Young-diagram inequalities for an SU(4) strip with three sites, one square and five hexagons per cell

For each n ∈ ℤ, the sites aₙ, bₙ and cₙ have four states (colours), P swaps two sites, and

H = Σₙ [P(aₙ, bₙ) + P(aₙ, aₙ₊₁) + P(bₙ, bₙ₊₁) + P(bₙ, cₙ₊₁) + P(cₙ, aₙ₊₂)].

Bound the ground-state energy per cell, e, in exact rationals.

Bounds are rounded outwards (lower ones down, upper ones up), but values after ≈ are rounded to the nearest. The gap and percentages come from the printed bounds.

Averaged over n, let x = ⟨P(aₙ, bₙ)⟩, y = ⟨P(aₙ, aₙ₊₁) + P(bₙ, bₙ₊₁)⟩/2 and z = ⟨P(bₙ, cₙ₊₁) + P(cₙ, aₙ₊₂)⟩/2, so that e = x + 2y + 2z. A block here is two groups of sites, with one coupling inside each and one between them. The sum P(A) of all swaps in a group equals Σ(column − row) over the boxes of its Young diagram, which has at most four rows and is written by row lengths. The swaps across are P(A; B) = P(A ∪ B) − P(A) − P(B), and α⊗β → γ gives the diagrams of A, B and A ∪ B. A block's lowest level, averaged over its images under the lattice's symmetries, is a linear inequality on the means, and a linear program combines these.

Single bonds give x ≥ −1, y ≥ −1 and z ≥ −1, so e ≥ −1 − 2 − 2 = −5. Such blocks of three or four gain nothing in x, y and z alone.

Blocks of five sites:
- P(b₁, a₂, b₃, c₃; b₂) is least for [211]⊗[1] → [2111], at −5 + 2 = −3, so x + 2y + z ≥ −3 (the last optimum had −4).
Then e = (x + 2y + z) + z ≥ −3 − 1 = −4. An optimal point is x = −1, y = −1/2, z = −1. Such blocks of six gain nothing in x, y and z alone.

Bring in the uncoupled p = ⟨P(bₙ, cₙ) + P(cₙ, aₙ₊₁)⟩/2 and q = ⟨P(aₙ, cₙ₊₁) + P(cₙ, bₙ₊₂)⟩/2, which must cancel in the end:
- P(b₁, a₂, c₂, b₃, c₃; b₂) is least for [221]⊗[1] → [2211], at −5 + 2 = −3, tied with [311]⊗[1] → [3111], so x + 2y + z + p ≥ −3.
- P(c₁, b₂, a₃, c₃; a₂, b₃) is least for [211]⊗[2] → [2211], at −5 + 2 − 1 = −4, tied with [22]⊗[11] → [2211], [22]⊗[2] → [222] and [31]⊗[11] → [3111], so x + y + p + q ≥ −2.
- 2P(a₁, c₂; b₁) − P(a₁, c₂) is least for [11]⊗[1] → [111], at 2(−3 + 1) − (−1) = −3, tied with [2]⊗[1] → [21], so 2x + 2z − q ≥ −3.
- 2P(b₂, c₂; b₁) − P(b₂, c₂) is least for [11]⊗[1] → [111], at 2(−3 + 1) − (−1) = −3, tied with [2]⊗[1] → [21], so 2y + 2z − p ≥ −3.
Then e = (1/3)(x + 2y + z + p) + (2/9)(x + y + p + q) + (2/9)(2x + 2z − q) + (5/9)(2y + 2z − p) + (1/9)z ≥ −1 − 4/9 − 2/3 − 5/3 − 1/9 = −35/9 ≈ −3.8889. An optimal point is x = −7/9, y = −5/9, z = −1, p = −1/9, q = −5/9.

Bring in the uncoupled r = ⟨P(aₙ, bₙ₊₁)⟩, which must cancel in the end:
- 3P(a₁, b₂, c₂; b₁) − P(a₁, b₂, c₂) is least for [111]⊗[1] → [1111], at 3(−6 + 3) − (−3) = −6, tied with [21]⊗[1] → [211] and [3]⊗[1] → [31], so 3x + 3y + 3z − p − q − r ≥ −6.
- P(a₁, b₁, a₂, b₃, c₃; b₂) is least for [221]⊗[1] → [2211], at −5 + 2 = −3, tied with [311]⊗[1] → [3111], so x + 2y + z + r ≥ −3.
Then e = (2/7)(x + 2y + z + p) + (1/7)(3x + 3y + 3z − p − q − r) + (1/7)(x + 2y + z + r) + (1/7)(x + y + p + q) + (2/7)(2y + 2z − p) + (4/7)z ≥ −6/7 − 6/7 − 3/7 − 2/7 − 6/7 − 4/7 = −27/7 ≈ −3.8571. An optimal point is x = −5/7, y = −4/7, z = −1, p = −1/7, q = −4/7, r = −1/7.

All two-group blocks of up to six among nine consecutive sites (ordered a₁, b₁, c₁, a₂, …), with 16 unknowns, give e ≥ −3.7307 from 15 inequalities, a separate certificate that is not printed. The uncoupled p, q and r were picked with hindsight, by trying subsets of the means in this program's certificate.

From above, take products of antisymmetrized blocks. A swap is −1 inside one, and between blocks its mean is the chance of equal colours. Periods of 1, 2, 3 and 4 cells were searched.
- Single sites, repeated every two cells: give colour 1 to a₁, b₂, c₂ and colour 2 to b₁, c₁, a₂. Then x = 0, y = 0 and z = 0, so e ≤ 0.
- Pairs, repeated every two cells: antisymmetrize a₁b₁ in colours {1, 2}, b₂c₃ in colours {3, 4} and c₂a₄ in colours {3, 4}. Then x = (−1 + 1/2)/2 = −1/4, y = 0 and z = (2×0 − 2×1)/4 = −1/2, so e ≤ −5/4 = −1.25.
- Up to four sites, repeated every four cells: antisymmetrize b₁b₂c₂ in colours {1, 2, 3}, a₃b₃a₄b₄ in a singlet and c₃c₄a₅a₆ in a singlet; give colour 1 to c₁. Then x = (2×1/4 − 2×1)/4 = −3/8, y = (−4×1 + 4×1/4)/8 = −3/8 and z = (−3×1 + 5×1/4)/8 = −7/32, so e ≤ −25/16 = −1.5625.

Numerically, weighted clusters of 8 sites certify e ≥ −3.790 (0.5 s for the best cluster tried), and a matrix-product state of bond dimension 32 certifies e ≤ −2.275 (20 s). The gap between the rational bounds −3.7307 (from all two-group blocks) and −25/16 is 2.17, about 62% of the best upper bound's depth below the infinite-temperature energy of 1.25.

The matrix-product state has x = −0.357, y = −0.397, z = −0.563, p = 0.139, q = 0.169 and r = 0.154 (uncertified).

With coupling J on the z bonds, e = x + 2y + 2Jz. Leaving out the uncoupled pairs, the inequalities above give:

J | optimal x, y, z | e ≥
0 to 1/2 | −1, −1, 0 | −3
1/2 to 4 | −1, −1/2, −1 | −2 − 2J